Raising a lower bound a few operators at a time: one C–H σ bond and one Ge–C σ bond of germene with its H3–C–Ge–H5 dihedral at 85°

Germene (CH₄Ge, SMILES C=[GeH2]), turned about its C–Ge bond so that the dihedral H3–C–Ge–H5 is 85° (from 32°). Bond lengths in Å: C–Ge 1.80; C–H3 1.08. We keep 4 electrons in 4 localized RHF/def2-SVP orbitals, and freeze the other 38. Filled in the mean field: 1 = σ(C–H3), 2 = σ(C–Ge). Empty: 3 = σ*(C–Ge), 4 = σ*(C–H3).

Let a_p and b_p remove an up and a down electron from orbital p, and E_pq = a_p†a_q + b_p†b_q. Then H = Σ h_pq E_pq + ½ Σ (pq|rs) (E_pq E_rs − δ_qr E_ps) is defined by these rounded integrals, with h_pq = h_qp and (pq|rs) = (qp|rs) = (rs|pq). Any others are set to zero. That can drop small repulsion integrals, apart from their mean field, which we add to h. With that and the rounding, this H is only a model of the active space. Energies are in millihartree.
h11 = −2112, h22 = −2029, h33 = −1132, h44 = −1241, h12 = −154, h13 = −17, h14 = −162, h23 = −264, h24 = −45, h34 = −39
(11|11) = 690, (11|22) = 387, (11|33) = 356, (11|44) = 636, (22|22) = 598, (22|33) = 487, (22|44) = 395, (33|33) = 445, (33|44) = 365, (44|44) = 640
(12|12) = 16, (13|13) = 16, (14|14) = 151, (23|23) = 102, (24|24) = 19, (34|34) = 17
(11|12) = 27, (11|13) = −10, (11|14) = 3, (11|23) = 97, (11|24) = 27, (11|34) = −2, (22|12) = 10, (22|13) = 19, (22|14) = 87, (22|23) = 79, (22|24) = −3, (22|34) = −5, (33|12) = 4, (33|13) = 12, (33|14) = 82, (33|23) = 66, (33|24) = −5, (33|34) = −9, (44|12) = 19, (44|13) = −11, (44|14) = −9, (44|23) = 105, (44|24) = 20, (44|34) = −7
(12|13) = 10, (12|14) = 7, (12|23) = 11, (12|24) = 15, (12|34) = 11, (13|14) = 2, (13|23) = −4, (13|24) = 9, (13|34) = 13, (14|23) = 41, (14|24) = −4, (14|34) = −10, (23|24) = 2, (23|34) = −7, (24|34) = 15

E₀ is the lowest energy of this finite-basis H for N↑ = 2 up and N↓ = 2 down electrons. Write u_p = a_p†a_p and d_p = b_p†b_p for the occupations. ⟨H⟩ is linear in the moments, the expectation values of normal-ordered products, which make up the reduced density matrices (RDMs). As H is real, we can take the state to be real, so that a product and its adjoint have the same moment. We also average every state over exchanging up and down, so that ⟨d1⟩ = ⟨u1⟩ and so on. Minimizing ⟨H⟩ over all values of the moments that meet a chosen set of necessary conditions is a semidefinite program, and gives a lower bound (the variational 2-RDM method, or bootstrap).

The N-representability conditions that we impose are:
- Sum rules: ⟨(N↑ − 2)X⟩ = ⟨(N↓ − 2)X⟩ = 0, where X is 1, a_p†a_q or b_p†b_q.
- Products of occupations have the moments of some probability distribution over determinants. Any other moment has the box bounds ±0.5.
- The square O†O has ⟨O†O⟩ ≥ 0 for every real combination O of the operators in a chosen basis, so that their moment matrix ⟨A†B⟩ is positive semidefinite. It has a block for each way of changing N↑ and N↓, up to exchanging them: a†a (with b†b and 1), a†b, aa, ba, a†a†, a†b†, a and a†. Complete blocks give the P (pair), Q (hole pair) and G (particle–hole) conditions.

This H is small enough to diagonalize, so we do that first. To make a trial state, we take the main kets of the exact lowest state, and optimize and round their amplitudes. This trial state, which we don't normalize, gives an upper bound. In its kets, pq creates the singlet pair a_p†b_q† + a_q†b_p†, and pp creates a_p†b_p†.
ψ = 500|11 22⟩ − 43|22 44⟩ − 33|11 33⟩ − 10|14 23⟩ − 4|11 44⟩ − 4|12 33⟩ − 4|13 24⟩ − 4|22 33⟩ − 3|12 44⟩ + 3|33 44⟩
Its energy is U ≈ −5500.881, and its correlation energy, counted from its first ket, is 23. The orbitals hold 1.98, 1.99, 0.01 and 0.02 electrons. By the gap we mean U minus the lower bound, and by a gain or loss a rise or fall of the lower bound. We also solve with complete blocks beforehand, and use that bound and E₀ to judge our progress and decide when to stop.

We start with these operators in the basis:
Complete blocks: aa, ba
The bound is then −5605.6.

At each step we look for single operators or small groups that would rule out the current minimizer, and shortlist them, mainly by cheap estimates that use ψ. We try each candidate by solving again, and keep the one that raises the bound most per operator. Those that we show or work through are picked afterwards: the winner, and a sample that favours large gains and violations. Choices are made before rounding, and ties or very near ties are broken arbitrarily. Gains, losses and computed bounds follow from the rounded gaps, so a very small gain or loss shows as zero. Moments, matrix entries, weights and other diagnostics are each rounded from unrounded values, so they can disagree in the last digits, or show as zero when small. Numbers are computed in floating point unless they are called proved. Proved bounds are rounded outwards, and the windows between them come from the printed numbers, as do percentages. By the minimizer we mean the optimal moments, taken near their analytic centre if they aren't unique.

The dual solution is a certificate: it writes ⟨H⟩ as the bound plus nonnegative terms, such as weighted squares. A term's slack is its value in ψ, so the slacks add up to the gap and show where the bound, or ψ, falls short. In a tight certificate, an operator's square can therefore have a large weight only if the operator nearly annihilates ψ. A certificate's split into squares isn't unique, so squares that we quote in different places can come from different splits. In tables, O combines the new operators, and perhaps some already in the basis, so that its square has a negative average at the minimizer.

Step 1. The gap is 104.7. We try 22 candidates, and show 6.
Terms with most slack, taking at most one from each block: the square of b4a2 + b2a4 + 0.64 b2a1 + 0.64 b1a2 + … with weight 40 has 46; 38(0.5 + ⟨a1†b1†b2a2⟩) has 19.
The off-diagonal moments that lower the minimizer's energy most, relative to ψ, are ⟨d1a1†a2⟩ = −0.48 (0.00 in ψ; coefficient 108 in ⟨H⟩, counting every term with this moment), ⟨d2a1†a4⟩ = −0.08 (0.00 in ψ; coefficient 348 in ⟨H⟩) and ⟨a1†b1†b2a2⟩ = −0.5 (0.00 in ψ; coefficient 32 in ⟨H⟩).
add | O | ⟨O†O⟩ | in ψ | gain
a2†a1, b1†b2 | a2†a1 + b1†b2 | −1.0 | 0.02 | 19.4
a1†b2, a2†b2 | a1†b2 + a2†b2 | −1.0 | 0.01 | 25.6
a1†b1†, a1†b2† | a1†b1† + a1†b2† | −1.0 | 0.01 | 24.3
a1†b1†, a1†b2†, a2†b1† | a1†b1† + 0.9 a1†b2† + 0.9 a2†b1† | −2.3 | 0.01 | 34.6
a1†b1†, a2†b2† | a1†b1† + a2†b2† | −1.0 | 0.01 | 19.5
a1†b2†, a2†b1†, a2†b2† | a2†b2† − 0.9 a1†b2† − 0.9 a2†b1† | −2.2 | 0.01 | 35.0
We keep a1†b2 and a2†b2. Since a1†b2 puts an electron into the nearly full σ(C–H3), it nearly annihilates ψ, and its square averages to only 0.0075 there. The new certificate has a1†b2 in the square of a1†b2 + 0.98 a2†b2, with weight 32.

Step 2. The gap is 79.1. We try 22 candidates, and show 6.
The minimizer has ⟨a1†b1†b2a2⟩ = −0.5 (0.00 in ψ; coefficient 32 in ⟨H⟩), ⟨u1⟩ = 0.98, ⟨u2⟩ = 0.98 and ⟨u1u2⟩ = 0.97. For O = a2†a1 + b1†b2,
⟨O†O⟩ = [⟨u1⟩ − ⟨u1u2⟩] + [⟨u2⟩ − ⟨u1u2⟩] + 2⟨a1†b1†b2a2⟩ = 0.01 + 0.01 − 1.00 = −0.98, against 0.02 in ψ.
Adding a2†a1 and b1†b2 gains 14.5.
Other candidates:
add | O | ⟨O†O⟩ | in ψ | gain
a1†b1 | a1†b1 − a2†b2 | −1.0 | <0.01 | 9.8
a2†b1 | a1†b2 − a2†b1 | −1.0 | 0.01 | 14.9
a2†b4 | a1†b2 − a2†b4 | −0.10 | 0.008 | 4.4
a1†b1†, a2†b2† | a1†b1† + a2†b2† | −1.0 | 0.01 | 14.5
a1†b2†, a2†b1† | a1†b2† + a2†b1† | −1.0 | <0.01 | 9.6
We keep a2†b1, which moves an electron from σ(C–H3) to σ(C–Ge) and flips its spin. Since a2†b1 puts an electron into the nearly full σ(C–Ge), it nearly annihilates ψ, and its square averages to only 0.0045 there. The new certificate has a2†b1 in the square of a2†b2 + 0.92 a1†b2 − 0.32 a2†b1, with weight 51, and its cross terms with a2†b1 supply 30 of the coefficient 32 of ⟨a1†b1†b2a2⟩ in ⟨H⟩.

If a square averages to −v at the minimizer, forcing it up to zero should raise the bound by about kv²/2, where k is its stiffness. A new operator often gains more than that, since it allows other squares too. One extra solve gives the stiffness of every square: 1/k = gᵀ(∇²Φ)⁻¹g, where g is the gradient of that average with respect to the independent moments, and Φ = −μ Σ log det is the interior-point solver's barrier, summed over the blocks and scalar inequalities, at the central path's point with μ = gap/200. These estimates can be a poor guide, so we leave them out at steps where box bounds account for much of the gap, and out of a step's table, or its set of worked examples, if that has an estimate far above the gap.

Step 3. The gap is 64.2. We try 22 candidates, and show 9.
(a) The minimizer has ⟨a1†b2†b1a2⟩ = −0.5 (0.00 in ψ; coefficient 32 in ⟨H⟩), ⟨u1⟩ = 0.98 and ⟨u1u2⟩ = 0.97. For O = a2†a1 + b2†b1,
⟨O†O⟩ = 2[⟨u1⟩ − ⟨u1u2⟩] + 2⟨a1†b2†b1a2⟩ = 0.02 − 1.00 = −0.98, against 0.01 in ψ.
Adding a2†a1 and b2†b1 would give the enlarged matrix the lowest eigenvalue −0.49, whose eigenvector's square has stiffness 1000, which suggests a gain of 120, except that a gain can't exceed the gap. They gain 9.7.
(b) The minimizer has ⟨d2a1†a4⟩ = −0.099 (0.00 in ψ; coefficient 348 in ⟨H⟩), ⟨u4⟩ = 0.03, ⟨u1d2⟩ = 0.97, ⟨u2d4⟩ = 0.01 and ⟨a1†a4⟩ = −0.023. For O = a2†b1 − 0.9 a2†b4,
⟨O†O⟩ = [⟨u1⟩ − ⟨u1d2⟩] + 0.81[⟨u4⟩ − ⟨u2d4⟩] − 1.8[⟨a1†a4⟩ − ⟨d2a1†a4⟩] = 0.010 + 0.016 − 0.137 = −0.111, against 0.005 in ψ.
Adding a2†b4 would give eigenvalue −0.081 and stiffness 5100, so we expect 17. It gains 13.8.
Gains from other candidates: a1†a2 and b1†b2 → 9.5; a1†b1 → 10.4; a1†b1† and a1†b4† → 10.2; a1†b1† and a4†b1† → 10.2; a1†b2† and a2†b1† → 9.6; a1†b2† and a4†b2† → 9.6; a2†b1† and a2†b4† → 9.6.
We keep a2†b4, which moves an electron from σ*(C–H3) to σ(C–Ge) and flips its spin. The new certificate has a2†b4 in the square of a2†b1 − 0.69 a2†b4 − 0.31 a2†b2 + 0.19 a1†b2, with weight 191, and its cross terms with a2†b4 supply 265 of the coefficient 348 of ⟨d2a1†a4⟩ in ⟨H⟩.

Step 4. The gap is 50.4. We try 22 candidates, and show 8.
Slack in each block or other part of the certificate, leaving out any that rounds to zero: box bounds 12, a†b 2, aa 7, ba 29.
Terms with most slack: 24(0.5 + ⟨a1†b2†b1a2⟩) has 12; the square of b4a4 + 0.95 b4a3 + 0.95 b3a4 + 0.76 b4a2 + … with weight 68 has 11; the square of a4a3 − 0.11 a2a1 + 0.07 a3a1 + 0.05 a4a1 + … with weight 576 has 5.
Off the diagonal, the energy is lowered most by ⟨a1†b2†b1a2⟩ = −0.5 (0.00 in ψ; coefficient 32 in ⟨H⟩), ⟨a2†a3⟩ = 0.014 (0.000 in ψ; coefficient −1056 in ⟨H⟩), ⟨a1†b1†b4a4⟩ = −0.13 (−0.09 in ψ; coefficient 302 in ⟨H⟩) and ⟨a1†b2†b3a4⟩ = −0.10 (−0.02 in ψ; coefficient 164 in ⟨H⟩).
The minimizer has ⟨a1†b2†b3a4⟩ = −0.100 (−0.02 in ψ; coefficient 164 in ⟨H⟩), ⟨a1†b1†b4a4⟩ = −0.132 (−0.09 in ψ; coefficient 302 in ⟨H⟩), ⟨a1†a3†a4a2⟩ = 0.006 (−0.003 in ψ; coefficient −120 in ⟨H⟩), ⟨u1⟩ = 0.98, ⟨u3⟩ = 0.019, ⟨u4⟩ = 0.018, ⟨u1u4⟩ = 0.001 and ⟨u2u3⟩ = 0.002. For O = b1†b4 + 0.8 b2†b3 + 0.2 a4†a1,
⟨O†O⟩ = [⟨u4⟩ − ⟨u1u4⟩] + 0.64[⟨u3⟩ − ⟨u2u3⟩] + 0.04[⟨u1⟩ − ⟨u1u4⟩] − 1.6⟨a1†a3†a4a2⟩ + 0.4⟨a1†b1†b4a4⟩ + 0.32⟨a1†b2†b3a4⟩ = 0.017 + 0.011 + 0.039 − 0.010 − 0.053 − 0.032 = −0.028, against 0.015 in ψ.
Adding a4†a1, b1†b4 and b2†b3 would give eigenvalue −0.016 and stiffness 43000, so we expect 5.5. They gain 4.4.
Other candidates:
add | O | ⟨O†O⟩ | in ψ | gain
a1†a2, b1†b2 | a1†a2 + b1†b2 | −1.0 | 0.02 | 12.0
a1†a4, a2†a3, b4†b1 | a1†a4 + 0.8 a2†a3 + 0.2 b4†b1 | −0.027 | 0.015 | 4.4
a2†a1, b2†b1 | a2†a1 + b2†b1 | −1.0 | 0.01 | 12.0
a1†b1 | a1†b1 − a2†b2 | −1.0 | <0.01 | 13.1
a1†b1†, a1†b3† | a1†b3† − 0.9 a1†b1† | −0.059 | 0.014 | 1.0
a1†b2†, a2†b1† | a1†b2† + a2†b1† | −1.0 | <0.01 | 11.8
a1†b2†, a3†b2† | a3†b2† + 0.9 a1†b2† | −0.076 | 0.0011 | 1.9
We keep a1†b1, which flips the spin in σ(C–H3). The new certificate has a1†b1 in the square of a1†b1 + 0.69 a2†b1 − 0.46 a1†b2 − 0.08 a2†b2 + …, with weight 156, and its cross terms with a1†b1 supply 25 of the coefficient 32 of ⟨a1†b2†b1a2⟩ in ⟨H⟩.

Step 5. The gap is 37.3. We try 22 candidates, and show 9.
Terms with most slack: the square of b4a4 + 0.79 b4a3 + 0.79 b3a4 + 0.64 b3a2 + … with weight 102 has 10; the square of a4a3 − 0.11 a2a1 + 0.04 a3a2 + 0.03 a4a2 + … with weight 575 has 6.
(a) The minimizer has ⟨d2a1†a4⟩ = −0.009 (0.000 in ψ; coefficient 348 in ⟨H⟩) and ⟨u1⟩ = 0.980 (0.992 in ψ). For A = a2†b1, B = a1†b2, C = a2†b4 and D = a3†b2,
⟨A†A⟩ = ⟨u1⟩ − ⟨u1d2⟩ = 0.0047
⟨A†B⟩ = −⟨a1†b1†b2a2⟩ = 0.0019, ⟨B†B⟩ = ⟨u2⟩ − ⟨u1d2⟩ = 0.0059
⟨A†C⟩ = ⟨a1†a4⟩ − ⟨d2a1†a4⟩ = 0.0069, ⟨B†C⟩ = −⟨a1†b4†b2a2⟩ = 0.0062, ⟨C†C⟩ = ⟨u4⟩ − ⟨u2d4⟩ = 0.0124
⟨A†D⟩ = −⟨a1†b3†b2a2⟩ = 0.037, ⟨B†D⟩ = −⟨d2a1†a3⟩ = 0.045, ⟨C†D⟩ = −⟨a2†b2†b4a3⟩ = 0.002, ⟨D†D⟩ = ⟨u2⟩ − ⟨u2d3⟩ = 0.98
So O = A + 0.8B − 0.8C − 0.1D has ⟨O†O⟩ = −0.0040, against 0.018 in ψ.
Adding a3†b2 would give eigenvalue −0.0026 and stiffness 62000, so we expect 0.2. It gains 0.5.
(b) The minimizer has ⟨d2a1†a3⟩ = −0.045 (0.00 in ψ; coefficient 76 in ⟨H⟩), ⟨u1⟩ = 0.98, ⟨u3⟩ = 0.02, ⟨u1d2⟩ = 0.98, ⟨u2d3⟩ = 0.00 and ⟨a1†a3⟩ = 0.011. For O = a2†b1 − 0.9 a2†b3,
⟨O†O⟩ = [⟨u1⟩ − ⟨u1d2⟩] + 0.81[⟨u3⟩ − ⟨u2d3⟩] − 1.8[⟨a1†a3⟩ − ⟨d2a1†a3⟩] = 0.000 + 0.016 − 0.101 = −0.085, against 0.0081 in ψ.
Adding a2†b3 would give eigenvalue −0.063 and stiffness 1900, so we expect 3.8. It gains 5.1.
(c) The minimizer has ⟨a1†b2†b4a2⟩ = −0.059 (0.00 in ψ; coefficient 60 in ⟨H⟩), ⟨u2⟩ = 0.98, ⟨u4⟩ = 0.02, ⟨u1d4⟩ = 0.00 and ⟨u2d2⟩ = 0.98. For O = a2†b2 − 0.9 a1†b4,
⟨O†O⟩ = [⟨u2⟩ − ⟨u2d2⟩] + 0.81[⟨u4⟩ − ⟨u1d4⟩] + 1.8⟨a1†b2†b4a2⟩ = 0.000 + 0.016 − 0.106 = −0.090, against 0.0067 in ψ.
Adding a1†b4 would give eigenvalue −0.069 and stiffness 2000, so we expect 4.8. It gains 4.5.
Gains from other candidates: a2†a1, b1†b4 and b2†b4 → 2.7; a1†b3 → 4.8; a3†b4 → 0.8; a4†b1 → 1.6; a1†b1†, a2†b1† and a4†b2† → 2.7; a1†b2†, a2†b4† and a3†b2† → 4.0.
We keep a2†b3, which moves an electron from σ*(C–Ge) to σ(C–Ge) and flips its spin. The new certificate has a2†b3 in the square of a2†b1 − 0.45 a2†b4 + 0.26 a1†b2 − 0.2 a2†b3 + …, with weight 300, and its cross terms with a2†b3 supply 30 of the coefficient 44 of ⟨a1†b3†b2a2⟩ in ⟨H⟩.

Step 6. The gap is 32.2. We try 22 candidates, and show 8.
Slack by part: determinants 0.4, a†b 3.5, aa 7.7, ba 20.6.
(a) The minimizer has ⟨u2⟩ = 0.984 (0.995 in ψ) and ⟨u3d4⟩ = 0.013 (0.000 in ψ). For A = a1†b2, B = a4†b3, C = a2†b3 and D = a2†b4,
⟨A†A⟩ = ⟨u2⟩ − ⟨u1d2⟩ = 0.0048
⟨A†B⟩ = −⟨a1†b3†b2a4⟩ = 0.0006, ⟨B†B⟩ = ⟨u3⟩ − ⟨u3d4⟩ = 0.0035
⟨A†C⟩ = −⟨a1†b3†b2a2⟩ = 0.0055, ⟨B†C⟩ = −⟨d3a2†a4⟩ = −0.0055, ⟨C†C⟩ = ⟨u3⟩ − ⟨u2d3⟩ = 0.0136
⟨A†D⟩ = −⟨a1†b4†b2a2⟩ = 0.0056, ⟨B†D⟩ = −⟨a2†b3†b4a4⟩ = −0.0023, ⟨C†D⟩ = ⟨a3†a4⟩ − ⟨d2a3†a4⟩ = −0.0008, ⟨D†D⟩ = ⟨u4⟩ − ⟨u2d4⟩ = 0.014
So O = A − 0.9B − 0.7C − 0.5D has ⟨O†O⟩ = −0.0061, against 0.017 in ψ.
Adding a4†b3 would give eigenvalue −0.0028 and stiffness 23000, so we expect 0.1. It gains 0.3.
(b) The minimizer has ⟨a1†b2†b4a2⟩ = −0.060 (0.00 in ψ; coefficient 60 in ⟨H⟩), ⟨u2⟩ = 0.98, ⟨u4⟩ = 0.02, ⟨u1d4⟩ = 0.00 and ⟨u2d2⟩ = 0.98. For O = a2†b2 − 0.9 a1†b4,
⟨O†O⟩ = [⟨u2⟩ − ⟨u2d2⟩] + 0.81[⟨u4⟩ − ⟨u1d4⟩] + 1.8⟨a1†b2†b4a2⟩ = 0.000 + 0.016 − 0.108 = −0.092, against 0.0067 in ψ.
Adding a1†b4 would give eigenvalue −0.063 and stiffness 2000, so we expect 4.0. It gains 3.9.
(c) The minimizer has ⟨a2†b2†b3a3⟩ = −0.1191 (−0.07 in ψ; coefficient 204 in ⟨H⟩), ⟨u2⟩ = 0.984, ⟨u3⟩ = 0.0168 and ⟨u2d3⟩ = 0.0032. For O = a2†b3 − 0.12 a3†b2,
⟨O†O⟩ = [⟨u3⟩ − ⟨u2d3⟩] + 0.0144[⟨u2⟩ − ⟨u2d3⟩] + 0.24⟨a2†b2†b3a3⟩ = 0.01360 + 0.01412 − 0.02858 = −0.00086, against 0.0030 in ψ.
Adding a3†b2 would give eigenvalue −0.0073 and stiffness 7100, so we expect 0.2. It gains 0.4.
Gains from other candidates: a2†a1, b1†b4 and b2†b4 → 2.4; a2†a1, b2†b3 and b2†b4 → 2.9; a1†b3 → 1.9; a1†b2†, a2†b3† and a2†b4† → 2.9; a2†b1† and a4†b2† → 1.4.
We keep a1†b4, which moves an electron from σ*(C–H3) to σ(C–H3) and flips its spin. The new certificate has a1†b4 in the square of a1†b2 − 0.79 a1†b1 − 0.34 a1†b4 + 0.31 a2†b2 + …, with weight 234, and its cross terms with a1†b4 supply 50 of the coefficient 60 of ⟨a1†b2†b4a2⟩ in ⟨H⟩.

Step 7. The gap is 28.25. We try 22 candidates, and show 9.
Off the diagonal, the energy is lowered most by ⟨a1†b2†b3a4⟩ = −0.12 (−0.02 in ψ; coefficient 164 in ⟨H⟩), ⟨a1†a2†a4a3⟩ = 0.12 (0.01 in ψ; coefficient −128 in ⟨H⟩), ⟨a1†b1†b4a4⟩ = −0.12 (−0.09 in ψ; coefficient 302 in ⟨H⟩) and ⟨a2†b2†b3a3⟩ = −0.12 (−0.07 in ψ; coefficient 204 in ⟨H⟩).
add | lowest eigenvector of the enlarged matrix | eigenvalue −v | eigenvector's square in ψ | k | kv²/2 | gain
a1†a4, a3†a2, b2†b3, b4†b1 | 0.7 a1†a4 + 0.7 b2†b3 + 0.2 b4†b1 + 0.2 a3†a2 | −0.042 | 0.021 | 14000 | 12 | 12.24
a1†a4, b2†b3, b4†b1 | 0.7 a1†a4 + 0.7 b2†b3 + 0.2 b4†b1 | −0.015 | 0.013 | 51000 | 5.7 | 5.58
a2†a1, b1†b3, b2†b3 | 0.8 a2†a1 + 0.5 b2†b3 + 0.3 b1†b3 | −0.028 | 0.0042 | 2300 | 0.90 | 0.82
a2†a1, b2†b3 | 0.8 a2†a1 + 0.6 b2†b3 | −0.023 | 0.0049 | 1900 | 0.50 | 0.52
a2†a3, b2†b1 | 0.8 b2†b1 + 0.6 a2†a3 | −0.023 | 0.0049 | 1900 | 0.50 | 0.52
a1†b3 | 0.7 a2†b2 − 0.6 a1†b3 + 0.4 a2†b1 + 0.07 a1†b2 + … | −0.029 | 0.0015 | 2500 | 1.1 | 1.04
a4†b1 | 0.8 a1†b4 + 0.4 a1†b1 − 0.3 a1†b2 − 0.1 a4†b1 + … | −0.0041 | 0.0022 | 68000 | 0.57 | 0.70
a4†b3 | 0.6 a4†b3 − 0.5 a1†b2 + 0.3 a2†b2 + 0.3 a2†b3 + … | −0.0015 | 0.0056 | 65000 | 0.07 | 0.21
a1†b1†, a1†b2†, a2†b3† | 0.8 a2†b3† + 0.6 a1†b2† + 0.3 a1†b1† | −0.028 | 0.0011 | 2400 | 0.94 | 0.93
We keep a1†a4, a3†a2, b2†b3 and b4†b1. To see why b2†b3 and a3†a2 go together, note that b2†b3|11 33⟩ = a3†a2|11 22⟩. These kets have amplitudes −33 and 500 in ψ, so they cancel in b2†b3 + 0.066 a3†a2. Its square averages to 0.00060 in ψ, against 0.0049 for b2†b3 alone. The new certificate has a3†a2 in the square of b2†b3 + 0.97 a1†a4 + 0.13 b4†b1 + 0.13 a3†a2, with weight 261, and its cross terms with a3†a2 supply −64 of the coefficient −128 of ⟨a1†a2†a4a3⟩ in ⟨H⟩.

Step 8. The gap is 16.01. We try 43 candidates, and show 13.
Slack by part: determinants 0.2, a†a 1.2, a†b 2.5, aa 1.4, ba 10.7.
Terms with most slack: the square of b4a3 + b3a4 + 0.74 b4a4 + 0.61 b3a3 + … with weight 137 has 4.3; the square of a4a2 − 0.96 a3a1 + 0.27 a4a1 − 0.23 a3a2 + … with weight 71 has 1.3; the square of a1†b1 + 0.56 a2†b1 − 0.55 a1†b2 + 0.29 a1†b4 + … with weight 297 has 1.3.
(a) The minimizer has ⟨a1†b2†b3a4⟩ = −0.08 (−0.02 in ψ; coefficient 164 in ⟨H⟩) and ⟨d2a2†a4⟩ = 0.004 (0.000 in ψ; coefficient −12 in ⟨H⟩). For A = a2†b2, B = a2†b4 and C = a3†b1,
⟨A†A⟩ = ⟨u2⟩ − ⟨u2d2⟩ = 0.0024
⟨A†B⟩ = ⟨a2†a4⟩ − ⟨d2a2†a4⟩ = −0.0012, ⟨B†B⟩ = ⟨u4⟩ − ⟨u2d4⟩ = 0.0078
⟨A†C⟩ = −⟨a1†b2†b3a2⟩ = 0.041, ⟨B†C⟩ = −⟨a1†b2†b3a4⟩ = 0.084, ⟨C†C⟩ = ⟨u1⟩ − ⟨u1d3⟩ = 0.98
So O = A + B − 0.1C has ⟨O†O⟩ = −0.0074, against 0.0071 in ψ.
Adding a3†b1 would give eigenvalue −0.0054 and stiffness 46000, so we expect 0.67. It gains 1.01.
(b) The minimizer has ⟨a1†b2†b3a4⟩ = −0.08 (−0.02 in ψ; coefficient 164 in ⟨H⟩) and ⟨a1†b1†b4a4⟩ = −0.111 (−0.085 in ψ; coefficient 302 in ⟨H⟩). For A = a1†a4, B = b3†b2 and C = b4†b1,
⟨A†A⟩ = ⟨u4⟩ − ⟨u1u4⟩ = 0.0128
⟨A†B⟩ = ⟨a1†b2†b3a4⟩ = −0.084, ⟨B†B⟩ = ⟨u2⟩ − ⟨u2u3⟩ = 0.99
⟨A†C⟩ = ⟨a1†b1†b4a4⟩ = −0.111, ⟨B†C⟩ = −⟨a1†a3†a4a2⟩ = 0.00, ⟨C†C⟩ = ⟨u1⟩ − ⟨u1u4⟩ = 0.99
So O = A + 0.1B + 0.1C has ⟨O†O⟩ = −0.0064, against 0.0068 in ψ.
Adding b3†b2 would give eigenvalue −0.0071 and stiffness 120000, so we expect 3.0. It gains 3.81.
(c) The minimizer has ⟨a1†b2†b3a2⟩ = −0.041 (0.00 in ψ; coefficient 44 in ⟨H⟩), ⟨u2⟩ = 0.988, ⟨u3⟩ = 0.01, ⟨u1d3⟩ = 0.00 and ⟨u2d2⟩ = 0.986. For O = a2†b2 − 0.9 a1†b3,
⟨O†O⟩ = [⟨u2⟩ − ⟨u2d2⟩] + 0.81[⟨u3⟩ − ⟨u1d3⟩] + 1.8⟨a1†b2†b3a2⟩ = 0.002 + 0.008 − 0.074 = −0.064, against 0.0011 in ψ.
Adding a1†b3 would give eigenvalue −0.043 and stiffness 2100, so we expect 1.9. It gains 1.82.
Gains from other candidates: a1†a3, a2†a3 and b2†b1 → 5.19; a2†a1 → 1.04; a2†a3 and b3†b2 → 7.09; a4†a1 and b1†b4 → 7.39; b1†b4 → 2.54; b4†b3 → 0.27; d4 → 0.23; a3†b3 → 0.33; a3†b4 → 0.82; a1†b1†, a1†b2† and a2†b3† → 1.55.
We keep b3†b2, which moves an electron from σ(C–Ge) to σ*(C–Ge).

Step 9. The gap is 12.20. We try 41 candidates, and show 10.
Off the diagonal, the energy is lowered most by ⟨a2†b2†b3a3⟩ = −0.095 (−0.066 in ψ; coefficient 204 in ⟨H⟩), ⟨a1†b2†b3a4⟩ = −0.051 (−0.020 in ψ; coefficient 164 in ⟨H⟩), ⟨a1†b1†b4a4⟩ = −0.098 (−0.085 in ψ; coefficient 302 in ⟨H⟩) and ⟨d1a2†a3⟩ = −0.010 (0.000 in ψ; coefficient 388 in ⟨H⟩).
add | eigenvector | −v | in ψ | k | kv²/2 | gain
a2†a1 | 0.7 b2†b3 + 0.7 a2†a1 + 0.07 a3†a2 + … | −0.046 | 0.0031 | 1800 | 1.9 | 1.42
a2†a3 | 0.7 a2†a3 + 0.7 a1†a4 + 0.1 b4†b1 + 0.1 b3†b2 + … | −0.020 | 0.0032 | 26000 | 5.2 | 3.28
a2†a3, b2†b1 | 0.7 a2†a3 + 0.6 b2†b1 + 0.3 a1†a4 + 0.08 b3†b2 + … | −0.053 | 0.0036 | 2100 | 2.9 | 4.78
a4†a1 | b2†b3 + 0.1 a3†a2 + 0.05 a4†a1 + 0.03 b4†b1 + … | −0.0027 | 0.0025 | 310000 | 1.1 | 1.01
b2†b1 | 0.9 a1†a4 + 0.5 b2†b1 + 0.1 b2†b3 + 0.09 b4†b1 + … | −0.0032 | 0.0029 | 44000 | 0.23 | 0.45
a1†b3 | 0.7 a1†b3 − 0.6 a2†b2 − 0.3 a2†b1 − 0.09 a1†b2 + … | −0.053 | 0.0012 | 2300 | 3.2 | 2.38
a3†b2 | 0.9 a2†b3 − 0.4 a1†b2 + 0.2 a2†b2 − 0.09 a3†b2 + … | −0.0069 | 0.0025 | 49000 | 1.2 | 1.35
a4†b1 | 0.8 a1†b4 + 0.4 a1†b1 − 0.3 a1†b2 − 0.08 a4†b1 + … | −0.0039 | 0.0012 | 100000 | 0.76 | 0.87
a1†b1†, a2†b1†, a3†b2† | 0.7 a3†b2† + 0.6 a2†b1† + 0.3 a1†b1† | −0.052 | 0.0010 | 2300 | 3.1 | 1.99
a1†b2†, a2†b3† | 0.7 a2†b3† + 0.7 a1†b2† | −0.046 | 0.0006 | 1800 | 1.9 | 1.29
We keep a2†a3, which moves an electron from σ*(C–Ge) to σ(C–Ge). The new certificate has a2†a3 in the square of a1†a4 + 0.48 b2†b3 + 0.29 a2†a3 + 0.12 b4†b1 + …, with weight 652, and its cross terms with a2†a3 supply 46 of the coefficient 164 of ⟨a1†b2†b3a4⟩ in ⟨H⟩.

Step 10. The gap is 8.92. We try 43 candidates, and show 10.
Slack by part: determinants 0.2, a†a 1.7, a†b 1.9, aa 0.8, ba 4.3.
(a) The minimizer has ⟨a1†b3†b2a2⟩ = −0.0064 (0.000 in ψ; coefficient 44 in ⟨H⟩), ⟨a2†b2†b3a3⟩ = −0.085 (−0.066 in ψ; coefficient 204 in ⟨H⟩), ⟨u2⟩ = 0.991, ⟨u3⟩ = 0.0098, ⟨u1u2⟩ = 0.980, ⟨u2u3⟩ = 0.0013 and ⟨u2a1†a3⟩ = 0.003. For O = a2†a3 + 0.5 b1†b2 + 0.1 b3†b2,
⟨O†O⟩ = [⟨u3⟩ − ⟨u2u3⟩] + 0.25[⟨u2⟩ − ⟨u1u2⟩] + 0.01[⟨u2⟩ − ⟨u2u3⟩] + ⟨a1†b3†b2a2⟩ + 0.2⟨a2†b2†b3a3⟩ − 0.1⟨u2a1†a3⟩ = 0.0085 + 0.0028 + 0.0099 − 0.0064 − 0.0170 − 0.0003 = −0.0025, against 0.0037 in ψ.
Adding b1†b2 would give eigenvalue −0.0044 and stiffness 67000, so we expect 0.65. It gains 0.73.
(b) The minimizer has ⟨a1†b2†b3a2⟩ = −0.04 (0.00 in ψ; coefficient 44 in ⟨H⟩) and ⟨a1†b1†b3a2⟩ = −0.032 (0.000 in ψ; coefficient 40 in ⟨H⟩). For A = a3†b2†, B = a2†b1† and C = a1†b1†,
⟨A†A⟩ = 1 − ⟨u2⟩ − ⟨u3⟩ + ⟨u2d3⟩ = 0.00
⟨A†B⟩ = ⟨a1†b2†b3a2⟩ = −0.043, ⟨B†B⟩ = 1 − ⟨u1⟩ − ⟨u2⟩ + ⟨u1d2⟩ = 0.00
⟨A†C⟩ = ⟨a1†b1†b3a2⟩ = −0.03, ⟨B†C⟩ = −⟨a1†a2⟩ + ⟨d1a1†a2⟩ = 0.00, ⟨C†C⟩ = 1 − 2⟨u1⟩ + ⟨u1d1⟩ = 0.01
So O = A + 0.8B + 0.6C has ⟨O†O⟩ = −0.10, against 0.003 in ψ.
Adding a1†b1†, a2†b1† and a3†b2† would give eigenvalue −0.050 and stiffness 2300, so we expect 2.9. They gain 2.23.
(c) The minimizer has ⟨a1†b2†b3a2⟩ = −0.04 (0.00 in ψ; coefficient 44 in ⟨H⟩). For A = a1†b3 and B = a2†b2,
⟨A†A⟩ = ⟨u3⟩ − ⟨u1d3⟩ = 0.00
⟨A†B⟩ = −⟨a1†b2†b3a2⟩ = 0.043, ⟨B†B⟩ = ⟨u2⟩ − ⟨u2d2⟩ = 0.00
So O = A − B has ⟨O†O⟩ = −0.086, against 0.0013 in ψ.
Adding a1†b3 would give eigenvalue −0.052 and stiffness 2300, so we expect 3.1. It gains 2.66.
Gains from other candidates: a1†a2 → 0.75; a2†a1 → 1.18; b1†b3 → 0.12; b1†b4 → 0.67; b2†b1 → 1.50; a4†b4 → 0.50; a1†b1†, a1†b2† and a2†b3† → 2.23.
We keep a1†b3, which moves an electron from σ*(C–Ge) to σ(C–H3) and flips its spin. The new certificate has a1†b3 in the square of a1†b1 + 0.46 a1†b4 + 0.42 a1†b3 − 0.29 a2†b1 + …, with weight 151, and its cross terms with a1†b3 supply 38 of the coefficient 40 of ⟨a1†b1†b3a2⟩ in ⟨H⟩.

Step 11. The gap is 6.26. We try 42 candidates, and show 11.
Terms with most slack: the square of a1†a4 + 0.68 b2†b3 + 0.43 a2†a3 + 0.13 b4†b1 + … with weight 535 has 1.2; the square of b3a3 + 0.97 b4a4 + 0.63 b4a3 + 0.63 b3a4 + … with weight 123 has 1.0; the square of a2†b1 − 0.44 a1†b4 + 0.4 a2†b2 − 0.39 a1†b3 + … with weight 72 has 0.7.
(a) The minimizer has ⟨a1†b4†b2a2⟩ = −0.004 (0.000 in ψ; coefficient 60 in ⟨H⟩) and ⟨u4⟩ = 0.0113 (0.0081 in ψ). For A = a2†b2†, B = a1†b4† and C = a3†b3†,
⟨A†A⟩ = 1 − 2⟨u2⟩ + ⟨u2d2⟩ = 0.0060
⟨A†B⟩ = ⟨a1†b4†b2a2⟩ = −0.0045, ⟨B†B⟩ = 1 − ⟨u1⟩ − ⟨u4⟩ + ⟨u1d4⟩ = 0.001
⟨A†C⟩ = ⟨a2†b2†b3a3⟩ = −0.079, ⟨B†C⟩ = ⟨a1†b4†b3a3⟩ = 0.001, ⟨C†C⟩ = 1 − 2⟨u3⟩ + ⟨u3d3⟩ = 0.99
So O = A + 0.9B + 0.1C has ⟨O†O⟩ = −0.0070, against 0.0017 in ψ.
Adding a1†b4†, a2†b2† and a3†b3† would give eigenvalue −0.0040 and stiffness 88000, so we expect 0.70. They gain 0.33.
(b) The minimizer has ⟨a1†b3†b2a4⟩ = 0.0052 (0.0018 in ψ; coefficient 164 in ⟨H⟩) and ⟨a1†a3†a4a2⟩ = −0.0052 (−0.0030 in ψ; coefficient −120 in ⟨H⟩). For A = a2†a3, B = b2†b3, C = a1†a4 and D = b1†b4,
⟨A†A⟩ = ⟨u3⟩ − ⟨u2u3⟩ = 0.0071
⟨A†B⟩ = ⟨a2†b3†b2a3⟩ = 0.0009, ⟨B†B⟩ = ⟨u3⟩ − ⟨u2u3⟩ = 0.0071
⟨A†C⟩ = −⟨a1†a3†a4a2⟩ = 0.0052, ⟨B†C⟩ = ⟨a1†b3†b2a4⟩ = 0.0052, ⟨C†C⟩ = ⟨u4⟩ − ⟨u1u4⟩ = 0.0111
⟨A†D⟩ = ⟨a1†b3†b2a4⟩ = 0.0052, ⟨B†D⟩ = −⟨a1†a3†a4a2⟩ = 0.0052, ⟨C†D⟩ = ⟨a1†b4†b1a4⟩ = −0.0008, ⟨D†D⟩ = ⟨u4⟩ − ⟨u1u4⟩ = 0.0111
So O = A + B − 0.9C − 0.9D has ⟨O†O⟩ = −0.0048, against 0.0071 in ψ.
Adding b1†b4 would give eigenvalue −0.0020 and stiffness 270000, so we expect 0.54. It gains 0.62.
Gains from other candidates: u1 → 0.06; a1†a2, a2†a4 and b2†b4 → 0.57; a4†a1 → 0.73; d2 → 0.10; a3†b2 → 0.19; a3†b3 → 0.34; a4†b1 → 0.76; a4†b4 → 0.31; a2†b4† and a4†b2† → 0.09.
We keep a4†b1, which moves an electron from σ(C–H3) to σ*(C–H3) and flips its spin. Note that a1†b4|22 44⟩ = −a4†b1|11 22⟩. These kets have amplitudes −43 and 500 in ψ, so they cancel in a1†b4 − 0.086 a4†b1. Its square averages to 0.00010 in ψ, against 0.0074 for a1†b4 alone. The new certificate has a4†b1 in the square of a1†b1 + 0.88 a1†b4 + 0.4 a1†b3 − 0.08 a4†b1 + …, with weight 175.

Step 12. The gap is 5.50. We try 39 candidates, and show 10.
Slack by part: determinants 0.2, a†a 1.3, a†b 0.9, aa 0.7, ba 2.4.
(a) The minimizer has ⟨a2†b2†b3a3⟩ = −0.076 (−0.066 in ψ; coefficient 204 in ⟨H⟩) and ⟨a1†a2†a4a3⟩ = 0.030 (0.012 in ψ; coefficient −128 in ⟨H⟩). For A = a2†a3, B = b3†b2, C = a4†a1 and D = b4†b1,
⟨A†A⟩ = ⟨u3⟩ − ⟨u2u3⟩ = 0.00672
⟨A†B⟩ = ⟨a2†b2†b3a3⟩ = −0.0762, ⟨B†B⟩ = ⟨u2⟩ − ⟨u2u3⟩ = 0.99
⟨A†C⟩ = −⟨a1†a2†a4a3⟩ = −0.030, ⟨B†C⟩ = ⟨a1†b3†b2a4⟩ = 0.01, ⟨C†C⟩ = ⟨u1⟩ − ⟨u1u4⟩ = 0.99
⟨A†D⟩ = ⟨a1†b2†b3a4⟩ = −0.030, ⟨B†D⟩ = −⟨a1†a3†a4a2⟩ = 0.01, ⟨C†D⟩ = ⟨a1†b4†b1a4⟩ = 0.00, ⟨D†D⟩ = ⟨u1⟩ − ⟨u1u4⟩ = 0.99
So O = A + 0.08B + 0.03C + 0.03D has ⟨O†O⟩ = −0.00086, against 0.00070 in ψ.
Adding a4†a1 would give eigenvalue −0.0017 and stiffness 760000, so we expect 1.1. It gains 0.88.
(b) The minimizer has ⟨a2†b4†b2a4⟩ = −0.0075 (0.000 in ψ; coefficient 38 in ⟨H⟩), ⟨u4⟩ = 0.0106 and ⟨u2u4⟩ = 0.0081. For O = a2†a4 + b2†b4,
⟨O†O⟩ = 2[⟨u4⟩ − ⟨u2u4⟩] + 2⟨a2†b4†b2a4⟩ = 0.0050 − 0.0150 = −0.0100, against 0.0003 in ψ.
Adding a2†a4 and b2†b4 would give eigenvalue −0.0060 and stiffness 33000, so we expect 0.59. They gain 0.39, and separately they gain 0.09 and 0.16.
(c) The minimizer has ⟨a2†b4†b2a4⟩ = −0.008 (0.000 in ψ; coefficient 38 in ⟨H⟩). For A = a2†b2 and B = a4†b4,
⟨A†A⟩ = ⟨u2⟩ − ⟨u2d2⟩ = 0.001
⟨A†B⟩ = −⟨a2†b4†b2a4⟩ = 0.0075, ⟨B†B⟩ = ⟨u4⟩ − ⟨u4d4⟩ = 0.000
So O = A − B has ⟨O†O⟩ = −0.014, against 0.0009 in ψ.
Adding a4†b4 would give eigenvalue −0.0071 and stiffness 41000, so we expect 1.0. It gains 0.46.
Gains from other candidates: a1†a2 → 0.15; a4†a2 → 0.08; b1†b4 → 0.71; a3†b1 → 0.08; a3†b2 → 0.56; a3†b4 → 0.25; a1†b1†, a2†b2† and a4†b4† → 0.33.
We keep a4†a1, which moves an electron from σ(C–H3) to σ*(C–H3).

Step 13. The gap is 4.62. We try 39 candidates, and show 6.
add | eigenvector | −v | in ψ | k | kv²/2 | gain
b1†b4 | 0.7 a1†a4 + 0.7 b1†b4 + 0.07 a4†a1 + 0.07 b4†b1 + … | −0.0015 | 0.00036 | 350000 | 0.39 | 0.49
b2†b1 | 0.6 a2†a3 + 0.6 a1†a4 + 0.4 b2†b1 + 0.3 b2†b3 + … | −0.0011 | 0.0013 | 180000 | 0.11 | 0.16
a3†b2 | 0.7 a2†b3 + 0.6 a1†b4 − 0.3 a1†b2 − 0.08 a3†b2 + … | −0.0056 | 0.0024 | 45000 | 0.71 | 0.67
a3†b4 | 0.8 a2†b1 + 0.4 a3†b4 + 0.3 a1†b1 − 0.3 a1†b2 + … | −0.0018 | 0.0037 | 180000 | 0.29 | 0.18
a4†b4 | 0.7 a4†b4 − 0.7 a2†b2 + 0.1 a1†b3 − 0.09 a1†b1 + … | −0.0062 | 0.00051 | 43000 | 0.83 | 0.34
a1†b1†, a2†b2†, a4†b4† | 0.8 a1†b1† + 0.6 a2†b2† + 0.09 a4†b4† | −0.0038 | 0.0024 | 61000 | 0.44 | 0.30
We keep a3†b2, which moves an electron from σ(C–Ge) to σ*(C–Ge) and flips its spin. Note that a2†b3|11 33⟩ = −a3†b2|11 22⟩. These kets have amplitudes −33 and 500 in ψ, so they cancel in a2†b3 − 0.066 a3†b2. Its square averages to 0.00013 in ψ, against 0.0045 for a2†b3 alone. The new certificate has a3†b2 in the square of a2†b3 + 0.33 a1†b4 + 0.23 a2†b4 − 0.08 a3†b2 + …, with weight 206, and its cross terms with a3†b2 supply 33 of the coefficient 204 of ⟨a2†b2†b3a3⟩ in ⟨H⟩.

Steps 14 to 18, showing only what we keep:
step | gap | add | O | ⟨O†O⟩ | in ψ | gain
14 | 3.95 | b1†b4 | a1†a4 + b1†b4 + 0.1 a4†a1 + 0.1 b4†b1 + 0.05 a3†a2 + 0.05 b3†b2 | −0.0023 | 0.0012 | 0.60
15 | 3.35 | a4†b4 | a4†b4 − 0.9 a2†b2 | −0.012 | 0.0008 | 0.39
16 | 2.959 | a3†b3 | a3†b3 − 0.9 a1†b1 | −0.0059 | 0.00082 | 0.473
17 | 2.486 | a3†b1, a4†b2 | a2†b4 + 0.5 a1†b3 − 0.4 a1†b2 − 0.04 a3†b1 − 0.04 a4†b2 | −0.0017 | 0.0020 | 0.249
18 | 2.237 | a1†b1†, a2†b2†, a3†b3†, a4†b4† | a1†b1† + a2†b2† + 0.1 a3†b3† + 0.1 a4†b4† | −0.014 | 0.0007 | 0.354

With 26 operators added, the bound is −5502.764 and the gap is 1.883. We stop here to keep the program small.

To judge what completing one block would gain, we can add up kv²/2 over the negative eigenvectors that it would have at the last minimizer:
block | lowest eigenvalue | Σ kv²/2 | gain
a†a | −0.0060 | 0.79 | 1.220
a†b | −0.0012 | 0.056 | 0.123
a†a† | 0 | 0 | 0.000
a†b† | −0.0022 | 0.11 | 0.154
Completing every block, which gives all of P, Q and G, would leave a gap of 0.578. Adding the T1 and T2 conditions as well, ⟨O†O + OO†⟩ ≥ 0 for every cubic O, would leave 0.062.

To see which of the first 17 choices still matter, we take each out of the final basis in turn:
operators | gain when added | loss if removed now
a1†b2, a2†b2 | 25.6 | 25.70
a2†b1 | 14.9 | 1.13
a2†b4 | 13.8 | 1.50
a1†b1 | 13.1 | 18.18
a2†b3 | 5.1 | 1.51
a1†b4 | 3.9 | 2.73
a1†a4, a3†a2, b2†b3, b4†b1 | 12.24 | 9.69
b3†b2 | 3.81 | 0.452
a2†a3 | 3.28 | 0.290
a1†b3 | 2.66 | 1.34
a4†b1 | 0.76 | 0.741
a4†a1 | 0.88 | 0.495
a3†b2 | 0.67 | 0.413
b1†b4 | 0.60 | 0.393
a4†b4 | 0.39 | 0.289
a3†b3 | 0.473 | 0.217
a3†b1, a4†b2 | 0.249 | 0.153

The sum-of-squares certificate for the conditions that we chose, rounded to rational numbers and verified in exact arithmetic, proves E₀ ≥ −5502.764. These are some of its main squares:
weight | operator | slack
498 | b4a4 + 0.09 b1a1 − 0.05 b4a3 − 0.05 b3a4 + … | 0.11
429 | b3a3 + 0.07 b2a2 − 0.06 b4a3 − 0.06 b3a4 + … | 0.11
405 | b1†b4 + 0.95 a1†a4 + 0.14 b2†b3 + 0.1 a2†a3 + … | 0.08
350 | a2†a3 + 0.95 b2†b3 + 0.07 b3†b2 + 0.07 a3†a2 + … | 0.08
304 | a1†b4 + 0.62 a4†b4 + 0.48 a1†b1 − 0.15 a1†b2 + … | 0.16
157 | a2†b3 − 0.3 a2†b1 + 0.29 a2†b4 − 0.2 a1†b2 + … | 0.16
Note that b4a4|22 44⟩ = b1a1|11 22⟩. These kets have amplitudes −43 and 500 in ψ, so they cancel in b4a4 + 0.086 b1a1. Its square averages to 0.00013 in ψ, against 0.0075 for b4a4 alone.

With the trial state, we have proved −5502.764 ≤ E₀ ≤ −5500.880, a window of 1.884, or 8.2% of ψ's correlation energy. Our earlier diagonalization gave E₀ ≈ −5500.942, so the lower bound is off by 1.822 and the upper by 0.062.